Choosing N-representability conditions beyond P, Q and G: 9 electrons in 8 orbitals of HS···CH₃···H with C 3.99 Å from S and 1.11 Å from H7

The reacting complex HS···CH₃···H, with C 3.99 Å from S and 1.11 Å from H7, in a straight line. Its heavy atoms lie in the xy plane. Bond lengths in Å: C–H3, C–H4 1.08. We keep 9 electrons in 8 delocalized ROHF/cc-pVDZ orbitals of the doublet, named by their main parts, and freeze the other 18. Filled in the mean field: 1 = σ(C–H3) + σ(C–H4) + σ(C–H7), 2 = σ(C–H3) − σ(C–H4), 3 = σ(C–H3) + σ(C–H4) − σ(C–H7), 4 = pz(S). Half filled: 5 = p(S). Empty: 6 = σ*(C–H7), 7 = σ*(C–H7) − σ*(C–H3) − σ*(C–H4), 8 = σ*(C–H3) − σ*(C–H4).

H = Σ h_pq E_pq + ½ Σ (pq|rs)(E_pq E_rs − δ_qr E_ps), where E_pq = a_p†a_q + b_p†b_q, and a and b annihilate up and down electrons. Our bounds are for this finite model, defined by these rounded integrals, with h_pq = h_qp, (pq|rs) = (qp|rs) = (rs|pq) and all others zero. Repulsion integrals under 10 were replaced by their mean field. All energies are in millihartree.
h11 = −3569, h22 = −3201, h33 = −3148, h44 = −2027, h55 = −2074, h66 = −2436, h77 = −2500, h88 = −2500, h13 = −43, h16 = −345, h17 = 212, h28 = −288, h35 = 3, h36 = 215, h37 = 245, h56 = −4, h67 = −40
(11|11) = 562, (11|22) = 505, (11|33) = 496, (11|44) = 127, (11|55) = 133, (11|66) = 503, (11|77) = 505, (11|88) = 501, (22|22) = 526, (22|33) = 436, (22|44) = 133, (22|55) = 140, (22|66) = 421, (22|77) = 495, (22|88) = 517, (33|33) = 524, (33|44) = 123, (33|55) = 130, (33|66) = 516, (33|77) = 457, (33|88) = 450, (44|44) = 468, (44|55) = 420, (44|66) = 116, (44|77) = 134, (44|88) = 133, (55|55) = 477, (55|66) = 121, (55|77) = 141, (55|88) = 139, (66|66) = 570, (66|77) = 436, (66|88) = 445, (77|77) = 538, (77|88) = 503, (88|88) = 546
(12|12) = 122, (13|13) = 114, (16|16) = 80, (17|17) = 60, (18|18) = 44, (23|23) = 40, (26|26) = 23, (27|27) = 59, (28|28) = 112, (36|36) = 89, (37|37) = 72, (38|38) = 32, (45|45) = 26, (67|67) = 50, (68|68) = 45, (78|78) = 78
(11|16) = 89, (11|17) = −54, (11|28) = 52, (11|36) = −34, (11|37) = −47, (22|13) = 52, (22|16) = 64, (22|17) = −13, (22|28) = 34, (22|36) = −61, (22|37) = −43, (22|67) = −26, (33|13) = −54, (33|16) = 41, (33|17) = −52, (33|28) = 67, (33|37) = −39, (33|67) = 46, (44|13) = 14, (44|36) = −13, (55|13) = 16, (55|36) = −15, (66|13) = −86, (66|16) = 62, (66|17) = −58, (66|28) = 86, (66|36) = 26, (66|37) = −20, (66|67) = 53, (77|13) = 58, (77|16) = 58, (77|17) = −47, (77|28) = 29, (77|36) = −52, (77|37) = −72, (77|67) = −18, (88|13) = 31, (88|16) = 74, (88|17) = −13, (88|28) = 56, (88|36) = −70, (88|37) = −51, (88|67) = −16
(12|23) = 51, (12|27) = 54, (12|38) = −45, (12|68) = 63, (12|78) = −75, (13|28) = −44, (13|36) = −46, (13|37) = −27, (13|67) = −55, (16|17) = −24, (16|28) = 52, (16|36) = −50, (16|37) = −42, (16|67) = −14, (17|28) = −46, (17|36) = −15, (17|37) = 39, (17|67) = −13, (18|23) = −23, (18|26) = 28, (18|27) = −31, (18|38) = 12, (18|78) = 31, (23|26) = −16, (23|27) = 27, (23|38) = −15, (23|68) = 21, (23|78) = −48, (26|27) = −18, (26|78) = 21, (27|38) = −37, (27|68) = 33, (27|78) = −50, (28|37) = −53, (28|67) = 38, (36|37) = 42, (36|67) = 32, (38|68) = −31, (38|78) = 31, (68|78) = −38

How cheaply can we bound the energy E of the lowest doublet to within 0.2? The variational 2-RDM (two-electron reduced density matrix) lower bound, or bootstrap, is a semidefinite program. Its unknowns are the one- and two-body moments (expectation values), and it minimizes ⟨H⟩ under conditions that the true state meets. The moments that it finds, the minimizer, need not be those of any state. They can be taken real, and averaged over spin rotations and the changes of orbitals' signs that leave H unchanged. For an open shell, averaging over rotations makes the program smaller but the bound weaker. We start with the sum rules ⟨N⟩ = 9, ⟨E_pq N⟩ = 9⟨E_pq⟩ and ⟨S²⟩ = ¾, and with ⟨O†O⟩ ≥ 0 for every O that removes two electrons (the P condition), adds two (Q) or moves one (G). At each step we try further conditions, going on to larger ones, up to a limit, if none gains much. We shortlist them by their results, and from that list keep the cheapest that meets the target, or else the cheapest that gains at least three quarters as much as the best.

For orbital 1, say, α1 = a1†a1, β1 = b1†b1, α1′ = 1 − α1, n1 = E11, m1 = 2 − n1, q1 = n1 − 1, S1 is its spin, and z1, s1 and d1 project on zero, single and double occupation. A configuration lists the number of electrons in each orbital. The upper bound comes from a trial state, here the lowest doublet eigenvector, at −15584.915. Its main configurations, with their weights rounded down, are 22221000 97.1%, 20221002 0.45%, 21121011 0.35%, 22021200 0.33%, 11221101 0.22%, 11221011 0.20%. Numbers are computed in floating point unless they are called proved. Proved bounds are rounded outwards. Unproved energies and gains can be off by 1 in their last digit, as we round them so that they add up. Working uses the printed numbers, an expectation value given without working uses the unrounded moments, and a 0 may be a small number rounded.

Step 1. P, Q and G give −15589.831, which leaves a gap of 4.916. We show a few of the moments, rounded, in units of 10⁻⁴. We mostly pick ones that differ a lot from the trial state's, or that a test below depends on.
moment | meaning | trial state | minimizer
m4 | holes in pz(S) | 0 | 78
q5 | excess electrons in p(S) | 0 | 79
s5 | p(S) singly occupied | 9999 | 9921
m3n6 | holes in orbital 3 times electrons in σ*(C–H7) | 223 | 269
E31² | a pair from orbital 1 to orbital 3 | 59 | 88
E61E82 | electrons from orbital 1 to σ*(C–H7) and from orbital 2 to orbital 8 | −676 | −947
E71E73 | electrons from orbital 1 to orbital 7 and from orbital 3 to orbital 7 | −440 | −724
Against the trial state, the minimizer changes the terms of H that move no electrons by +5.34. Among the others, it saves most on moving two electrons from orbitals 1 and 2 to σ*(C–H7) and orbital 8 (−3.58), then two electrons from orbitals 1 and 3 to orbital 7 (−2.22), then two electrons from orbitals 2 and 3 to orbitals 7 and 8 (−2.20).

To find the numbered tests, we scan thousands of simple inequalities at the minimizer, and pick a few that it breaks, favouring short ones with a large estimated gain.

Erdahl's T1 condition is ⟨O†O + OO†⟩ ≥ 0 for any sum O of products of three annihilators. The three-body terms cancel.
(1) This tests the amplitude for moving an electron from σ*(C–H7) to orbital 7 with the T1 operators u = a3b3a6, v = a1b1a6 and w = a3b3a7, writing (u,v) for ⟨u†v + vu†⟩.
(u,u) = ⟨α3β3α6 + α3′β3′α6′⟩ = ⟨½ n6 + z3 − ½ m3n6⟩ = ½(203) + 82 − ½(269) = 49
(v,v) = ⟨α1β1α6 + α1′β1′α6′⟩ = ⟨½ n6 + z1 − ½ m1n6⟩ = ½(203) + 48 − ½(181) = 59
(w,w) = ⟨α3β3α7 + α3′β3′α7′⟩ = ⟨½ n7 + z3 − ½ m3n7⟩ = ½(214) + 82 − ½(241) = 68.5
(u,v) = ⟨a3†b3†b1a1⟩ = ⟨½ E31²⟩ = ½(88) = 44
(u,w) = ⟨a7†a6 − a7†a6α3′ − a7†a6β3′⟩ = ⟨½ E76 − ½ E76m3⟩ = ½(29) − ½(134) = −52.5
(v,w) = 0
For O = 3u − 2v + 2w, (O,O) = 9(49) + 4(59) + 4(68.5) − 12(44) + 12(−52.5) − 8(0) = −207, which is impossible. The trial state gives 82.

T2 is like T1, but for products of a creator followed by two annihilators. Braces limit O to some orbitals. Three sets in braces give the orbitals for each of O's three factors. Doublet or quartet limits O to that spin. We can ask that a few orbitals have a positive reduced density matrix, with only the electron numbers and spins that the other orbitals can complete. Its higher moments are new unknowns, shared with any other condition on those orbitals.
A condition's cost is its number of Lagrange multipliers: one for an equation or inequality, and r(r + 1)/2 for each spin block with r rows, which makes 6304 for P, Q and G. Its least eigenvalue is that of its matrix at the current minimizer, in the moments' units, with a row for each distinct product of operators. Its gain is the rise in the bound when we add it and solve again. A density matrix has a row for each allowed state. Higher moments are chosen to make the least eigenvalue as large as possible, even where kept conditions share them.
To search for good orbitals for a type of condition, we estimate the gains of many choices, solve with up to three of the most promising, and list the best. Other candidates may just take the orbitals of a numbered test. In all we solve with 8 conditions, and list 4.
condition | cost | least eigenvalue | gain
density matrix of {3,6,7} | 105 | −1.8 | 0.248
T1 on {1,3}{6,8}{1,2,3} | 157 | −22 | 0.646
quartet T2 on {2,6,7}†{1,6,8}{2,6,8} | 171 | −14 | 0.441
T1 on {1,3,6,7} | 220 | −21 | 0.818
We keep T1 on {1,3}{6,8}{1,2,3}, and the gap falls to 4.270.

Step 2.
moment | meaning | trial state | minimizer
m1n8 | holes in orbital 1 times electrons in orbital 8 | 62 | 111
m3n8 | holes in orbital 3 times electrons in orbital 8 | 54 | 111
S2·S5 | spin correlation of orbital 2 and p(S) | 0 | 36
S5·S6 | spin correlation of p(S) and σ*(C–H7) | 0 | −58
E61E82 | electrons from orbital 1 to σ*(C–H7) and from orbital 2 to orbital 8 | −676 | −899

(2) This tests the amplitude for moving an electron from orbital 1 to orbital 3 with the T1 operators u = a1a6a8, v = a3a6a8 and w = a3a7a8.
(u,u) = ⟨α1α6α8 + α1′α6′α8′⟩ = ⟨½ m1 − ¼ m1n6 − ¼ m1n8 + ¼ n6n8 + ⅓ S1·S6 + ⅓ S1·S8 + ⅓ S6·S8⟩ = 13
(v,v) = ⟨α3α6α8 + α3′α6′α8′⟩ = ⟨½ m3 − ¼ m3n6 − ¼ m3n8 + ¼ n6n8 + ⅓ S3·S6 + ⅓ S3·S8 + ⅓ S6·S8⟩ = 35
(w,w) = ⟨α3α7α8 + α3′α7′α8′⟩ = ⟨½ m3 − ¼ m3n7 − ¼ m3n8 + ¼ n7n8 + ⅓ S3·S7 + ⅓ S3·S8 + ⅓ S7·S8⟩ = 51
(u,v) = ⟨−a3†a1 + a3†a1α6 + a3†a1α8⟩ = ⟨−½ E31 + ⅙ E31n6 + ⅙ E31n8 − ⅙ E61E36 − ⅙ E81E38⟩ = 27
(u,w) = ⟨a3†a7†a6a1⟩ = ⟨⅙ E31E76 − ⅙ E71E36⟩ = −4
(v,w) = ⟨−a7†a6α3′ + a7†a6α8⟩ = ⟨−⅙ E76m3 + ⅙ E76n8 − ⅙ E73E36 − ⅙ E86E78⟩ = −35
For O = 2u − 2v − w, (O,O) = 4(13) + 4(35) + 51 − 8(27) − 4(−4) + 4(−35) = −97, which is impossible. The trial state gives 16.8. Mixing in 97/113.8 ≈ 85% of the trial state would repair it, so alone it can close at most that much of the gap.

Occupation probabilities are only the diagonal of a density matrix: each pattern of up and down electrons on the orbitals gets a nonnegative probability.
We solve with 13 conditions, and list 8.
condition | cost | least eigenvalue | gain
(2) alone | 1 | – | 0.095
(2) with any coefficients | 6 | −11 | 0.099
occupation probabilities of {3,6,7} | 36 | 0.69 | 0.000
density matrix of {3,6,7} | 105 | −1.7 | 0.161
quartet T2 on {7,8}†{1,2,7}{2,6,7,8} | 171 | −7.7 | 0.171
T1 on {1,3,6,7} | 220 | −19 | 0.565
T1 on {6,7}{1,2,3,6}{1,2,3,7} | 573 | −20 | 0.750
T2 on {1,3,6,7}†{1,3}{6,7} | 664 | −13 | 0.371
We keep T1 on {1,3,6,7}, and the gap falls to 3.705.

Step 3.
moment | meaning | trial state | minimizer
S1·S5 | spin correlation of orbital 1 and p(S) | 0 | −65
S3·S5 | spin correlation of orbital 3 and p(S) | 0 | 39
S5·S6 | spin correlation of p(S) and σ*(C–H7) | 0 | −69
E61E82 | electrons from orbital 1 to σ*(C–H7) and from orbital 2 to orbital 8 | −676 | −844
E72E83 | electrons from orbital 2 to orbital 7 and from orbital 3 to orbital 8 | 487 | 671

(3) An odd number of electrons in p(S) leaves a net spin. With Y = q5 and T = 2 S1 + S5 + 2 S6, Y + 2Tz is odd, so its square is at least 1, and averaging over rotations gives 3Y² + 4T² ≥ 3.
⟨Y²⟩ = ⟨1 − s5⟩ = 10000 − 9940 = 60
⟨T²⟩ = ⟨3 s1 + ¾ s5 + 3 s6 + 4 S1·S5 + 8 S1·S6 + 4 S5·S6⟩ = 3(68) + ¾(9940) + 3(53) + 4(−65) + 8(−14) + 4(−69) = 7170
⟨3Y² + 4T² − 3⟩ = 3(60) + 4(7170) − 30000 = −1140, which is impossible. The trial state gives 1402.

T2′ extends T2 by letting each of its two squares add its own single annihilators, on any of the same orbitals, to O.
We solve with 16 conditions, and list 10.
condition | cost | least eigenvalue | gain
T1 on {2,5,8} | 37 | −21 | 0.000
density matrix of {1,5,6} | 105 | −1.6 | 0.000
density matrix of {6,7,8} | 105 | −0.26 | 0.039
(3) for every choice of orbitals | 168 | – | 0.012
T1 on {1,3}{6,7,8}{6,7,8} | 192 | −12 | 0.258
T2 on {7,8}†{1,2}{6,7,8} | 378 | −9.5 | 0.345
T1 on {6,7}{1,2,3,6}{1,2,3,7} | 573 | −15 | 0.262
T1 on {1,2,3,7,8} | 875 | −14 | 0.549
density matrix of {1,3,6,7} | 944 | −0.33 | 0.967
T2′ on {1,2,3,7}†{2,8}{1,2,7} | 1695 | −14 | 0.339
We keep the density matrix of {1,3,6,7}, and the gap falls to 2.738.

Step 4.
moment | meaning | trial state | minimizer
d7 | orbital 7 doubly occupied | 49 | 63
q5 | excess electrons in p(S) | 0 | 100
s5 | p(S) singly occupied | 9999 | 9898
m2n8 | holes in orbital 2 times electrons in orbital 8 | 267 | 312
E81E62 | electrons from orbital 1 to orbital 8 and from orbital 2 to σ*(C–H7) | −240 | −325
Against the trial state, the minimizer changes the terms of H that move no electrons by +3.05. Among the others, it saves most on moving two electrons from orbitals 1 and 2 to σ*(C–H7) and orbital 8 (−1.21), then a pair from orbital 2 to orbital 8 (−1.07), then two electrons from orbitals 2 and 3 to orbitals 7 and 8 (−0.96).

(4) This tests the amplitude for moving a pair from orbital 7 to orbital 8 with the T1 operators u = a2a8b8, v = a2a7b7, w = a1a6b8 and x = a1b6a8.
(u,u) = ⟨α2α8β8 + α2′α8′β8′⟩ = ⟨½ m2 + d8 − ½ m2n8⟩ = 17
(v,v) = ⟨α2α7β7 + α2′α7′β7′⟩ = ⟨½ m2 + d7 − ½ m2n7⟩ = 92
(w,w) = ⟨α1α6β8 + α1′α6′β8′⟩ = ⟨½ m1 − ¼ m1n6 − ¼ m1n8 + ¼ n6n8 + ⅓ S1·S6 − ⅓ S1·S8 − ⅓ S6·S8⟩ = 29
(x,x) = ⟨α1β6α8 + α1′β6′α8′⟩ = ⟨½ m1 − ¼ m1n6 − ¼ m1n8 + ¼ n6n8 − ⅓ S1·S6 + ⅓ S1·S8 − ⅓ S6·S8⟩ = 43
(u,v) = ⟨a8†b8†b7a7⟩ = ⟨½ E87²⟩ = 47
(u,w) = ⟨a2†a8†a6a1⟩ = ⟨⅙ E21E86 − ⅙ E81E26⟩ = −9
(u,x) = ⟨−a2†b8†b6a1⟩ = ⟨−⅓ E21E86 − ⅙ E81E26⟩ = 13
(v,w) = 0
(v,x) = 0
(w,x) = ⟨−a6†b8†b6a8⟩ = ⟨⅔ S6·S8⟩ = −9
For O = 4u − 2v + w − x, (O,O) = 16(17) + 4(92) + 29 + 43 − 16(47) + 8(−9) − 8(13) − 4(0) + 4(0) − 2(−9) = −198, which is impossible. The trial state gives 72. So alone it can close at most 198/270 ≈ 73% of the gap.

(5) An odd number of electrons in orbital 8 leaves a net spin. With Y = n8 − 1 and T = 2 S6 + 2 S7 + S8, Y + 2Tz is odd, so 3Y² + 4T² ≥ 3.
⟨Y²⟩ = ⟨1 − n8 + 2 d8⟩ = 10000 − 205 + 2(64) = 9923
⟨T²⟩ = ⟨3 s6 + 3 s7 + ¾ s8 + 8 S6·S7 + 4 S6·S8 + 4 S7·S8⟩ = 3(59) + 3(72) + ¾(77) + 8(−29) + 4(−13) + 4(−33) ≈ 35
⟨3Y² + 4T² − 3⟩ = 3(9923) + 4(35) − 30000 = −91, which is impossible. The trial state gives 111.

We solve with 10 conditions, and list 8.
condition | cost | least eigenvalue | gain
(4) alone | 1 | – | 0.053
density matrix of {6,7,8} | 105 | −0.25 | 0.047
T1 on {1,2}{7,8}{6,7,8} | 157 | −10 | 0.100
T1 on {1,2,3}{6,7,8}{6,7,8} | 423 | −15 | 0.772
T1 on {1,2,3,7,8} | 875 | −11 | 0.338
T1 on {2,3,6,7,8} | 875 | −13 | 0.408
quartet T2 on {2,3,6,7,8}†{1,6,7,8}{2,6,7,8} | 1275 | −10 | 0.633
T2 on {6,7,8}†{1,2}{5,6,7,8} | 1476 | −9.0 | 0.554
We keep T1 on {1,2,3}{6,7,8}{6,7,8}, and the gap falls to 1.966.

Step 5.
moment | meaning | trial state | minimizer
q5 | excess electrons in p(S) | 0 | 103
s5 | p(S) singly occupied | 9999 | 9896
m2n7 | holes in orbital 2 times electrons in orbital 7 | 117 | 156
m3n8 | holes in orbital 3 times electrons in orbital 8 | 54 | 105
E72E83 | electrons from orbital 2 to orbital 7 and from orbital 3 to orbital 8 | 487 | 590

(6) This tests the amplitude for moving two electrons from orbitals 2 and 7 to orbitals 3 and 8 with the T1 operators u = a1a2a7, v = a1a3a8 and w = a1a2a6.
(u,u) = ⟨α1α2α7 + α1′α2′α7′⟩ = ⟨½ n7 + ¼ m1m2 − ¼ m1n7 − ¼ m2n7 + ⅓ S1·S2 + ⅓ S1·S7 + ⅓ S2·S7⟩ = 36
(v,v) = ⟨α1α3α8 + α1′α3′α8′⟩ = ⟨½ n8 + ¼ m1m3 − ¼ m1n8 − ¼ m3n8 + ⅓ S1·S3 + ⅓ S1·S8 + ⅓ S3·S8⟩ = 61
(w,w) = ⟨α1α2α6 + α1′α2′α6′⟩ = ⟨½ n6 + ¼ m1m2 − ¼ m1n6 − ¼ m2n6 + ⅓ S1·S2 + ⅓ S1·S6 + ⅓ S2·S6⟩ = 51
(u,v) = ⟨a3†a8†a7a2⟩ = ⟨⅙ E32E87 − ⅙ E82E37⟩ = 48
(u,w) = ⟨a7†a6 − a7†a6α1′ − a7†a6α2′⟩ = ⟨½ E76 − ⅙ E76m1 − ⅙ E76m2 − ⅙ E71E16 − ⅙ E72E26⟩ = 39
(v,w) = ⟨a3†a8†a6a2⟩ = ⟨⅙ E32E86 − ⅙ E82E36⟩ = 15
For O = 3u − 2v − w, (O,O) = 9(36) + 4(61) + 51 − 12(48) − 6(39) + 4(15) = −131, which is impossible. The trial state gives 53.

Three-positivity is ⟨O†O⟩ ≥ 0 for every O with terms of degree one and three, with the three-body moments as new unknowns.
We solve with 18 conditions, and list 11.
condition | cost | least eigenvalue | gain
T1 on {1}{2,3}{6,7,8} | 99 | −11 | 0.246
density matrix of {6,7,8} | 105 | −0.20 | 0.071
T2 on {6,7,8}†{2,3}{7,8} | 378 | −5.4 | 0.144
T1 on {2,7}{1,2,3}{1,3,7,8} | 480 | −8.7 | 0.257
T1 on {1,2,3,7,8} | 875 | −10 | 0.294
density matrix of {2,6,7,8} | 944 | −0.24 | 0.704
three-positivity on {6,7,8} | 1094 | −1.6 | 0.053
quartet T2 on {2,3,6,7,8}†{1,6,7,8}{2,6,7,8} | 1275 | −6.9 | 0.537
density matrices of {1,6,7,8} and {2,6,7,8} | 1888 | −0.24 | 1.062
T2′ on {6,7,8}†{1,2,3}{6,7,8} | 2589 | −17 | 0.991
T1 on {1,2,3,6,7,8} | 2695 | −19 | 1.468
We keep T1 on {1,2,3,6,7,8}, and the gap falls to 0.498.

Step 6.
moment | meaning | trial state | minimizer
d6 | σ*(C–H7) doubly occupied | 68 | 69
s5 | p(S) singly occupied | 9999 | 9904
S5·S6 | spin correlation of p(S) and σ*(C–H7) | 0 | −100
E81E62 | electrons from orbital 1 to orbital 8 and from orbital 2 to σ*(C–H7) | −240 | −273
E82E73 | electrons from orbital 2 to orbital 8 and from orbital 3 to orbital 7 | 706 | 729

(7) The spin of p(S) can couple to σ*(C–H7) only while that holds one electron, and S5·S6 is −¾ in a singlet and ¼ in a triplet. So S5·S6 ≥ −¾ s6.
⟨¾ s6 + S5·S6⟩ = ¾(61) + (−100) ≈ −54, which is impossible. The trial state gives 44. So alone it can close at most 54/98 ≈ 55% of the gap.

We solve with 17 conditions, and list 12.
condition | cost | least eigenvalue | gain
(7) alone | 1 | – | 0.001
occupation probabilities of {5,6,7} | 36 | −2.2 | 0.001
T1 on {6,8}{2,7,8}{1,3,5,7} | 1074 | −1.9 | 0.009
three-positivity on {5,6,7} | 1094 | −24 | 0.003
T2 on {1,2,3,4}†{1,2,3}{1,3,4,5} | 3906 | −42 | 0.002
three-positivity on {1,6,7,8} | 5732 | −0.53 | 0.022
T1 on {1,2,3,5,6,7,8} | 6958 | −51 | 0.078
T2 on {2,3,6,7,8}†{6,7,8}{1,2,3,6,7} | 10345 | −2.7 | 0.093
T2′ on {2,3,6,7,8} | 10455 | −3.4 | 0.068
all of T1 | 15792 | −51 | 0.079
T2′ on {1,2,3,6,7,8}†{1,2,3,6,8}{1,2,6,7,8} | 27531 | −5.3 | 0.297
T2 on {1,2,3,6,7,8} | 27531 | −3.8 | 0.282
We keep T2′ on {1,2,3,6,7,8}†{1,2,3,6,8}{1,2,6,7,8}, and the gap falls to 0.201.

Step 7. The unit is now 10⁻⁵.
moment | meaning | trial state | minimizer
s5 | p(S) singly occupied | 99993 | 98983
m4q5 | holes in pz(S) times excess electrons in p(S) | 0 | 994
S5·S6 | spin correlation of p(S) and σ*(C–H7) | 0 | −1105
E61E82 | electrons from orbital 1 to σ*(C–H7) and from orbital 2 to orbital 8 | −6765 | −6850
E82E73 | electrons from orbital 2 to orbital 8 and from orbital 3 to orbital 7 | 7061 | 7141
Against the trial state, the minimizer changes the terms of H that move no electrons by +0.476. Among the others, it saves most on moving two electrons from orbitals 1 and 2 to σ*(C–H7) and orbital 8 (−0.114), then two electrons from orbitals 2 and 3 to orbitals 7 and 8 (−0.092), then a pair from orbital 2 to orbital 8 (−0.082).

(8) An odd number of electrons in pz(S) and p(S) leaves a net spin. With Y = m4 − q5 and T = S4 − S5 − 2 S6, Y + 2Tz is odd, so 3Y² + 4T² ≥ 3.
⟨Y²⟩ = ⟨1 + m4 + 2 z4 − s5 − 2 m4q5⟩ = 100000 + 995 + 2(0) − 98983 − 2(994) = 24
⟨T²⟩ = ⟨¾ s4 + ¾ s5 + 3 s6 − 2 S4·S5 − 4 S4·S6 + 4 S5·S6⟩ = ¾(994) + ¾(98983) + 3(595) − 2(0) − 4(86) + 4(−1105) ≈ 72004
⟨3Y² + 4T² − 3⟩ = 3(24) + 4(72004) − 300000 = −11912, which is impossible. The trial state gives 7067. So alone it can close at most 11912/18979 ≈ 63% of the gap.

We solve with 10 conditions, and list 7.
condition | cost | least eigenvalue | gain
(8) alone | 1 | – | 0.001
occupation probabilities of {5,6,7} | 36 | −27 | 0.001
density matrix of {4,5,6} | 105 | −28 | 0.001
density matrix of {1,3,5,7} | 944 | −10 | 0.008
T2 on {4,5}†{1,3,6,7,8}{1,3,6,7,8} | 1485 | −539 | 0.003
all of T1 | 15792 | −524 | 0.013
T2 on {1,2,3,6,7,8} | 27531 | −7.6 | 0.041
We keep (8) alone, and the gap falls to 0.200.

These seven additions cost 31971, and meet the target, to these digits. Leaving out each addition in turn would lose 0.000, 0.000, 0.025, 0.000, 0.005, 0.298 and 0.001. For comparison, P, Q and G would leave 0.532 with all of T1 at a cost of 15792, or 0.032 with all of T2′ at a cost of 164856.

For the member of the multiplet with Sz = S, which S₊ annihilates, instead of the average over rotations, P, Q and G alone would cost 18200 and leave an energy gap of 4.849.

For the conditions that we kept, the Lagrange multipliers write H as a constant plus terms with nonnegative expectation values (a sum-of-squares certificate, too long to print). Rounding them and the trial state, checking in exact arithmetic and rounding the result outwards proves −15585.117 ≤ E ≤ −15584.915. Strictly, that window is slightly wider than the target.
Evaluating the certificate in the trial state shows where the remaining gap is, rounded so as to add up: 0.021 in P, 0.011 in Q, 0.083 in G, 0.010 in the density matrix of {1,3,6,7}, 0.007 in T1 on {1,2,3,6,7,8} and 0.068 in T2′ on {1,2,3,6,7,8}†{1,2,3,6,8}{1,2,6,7,8}. The other conditions have under 0.001 each.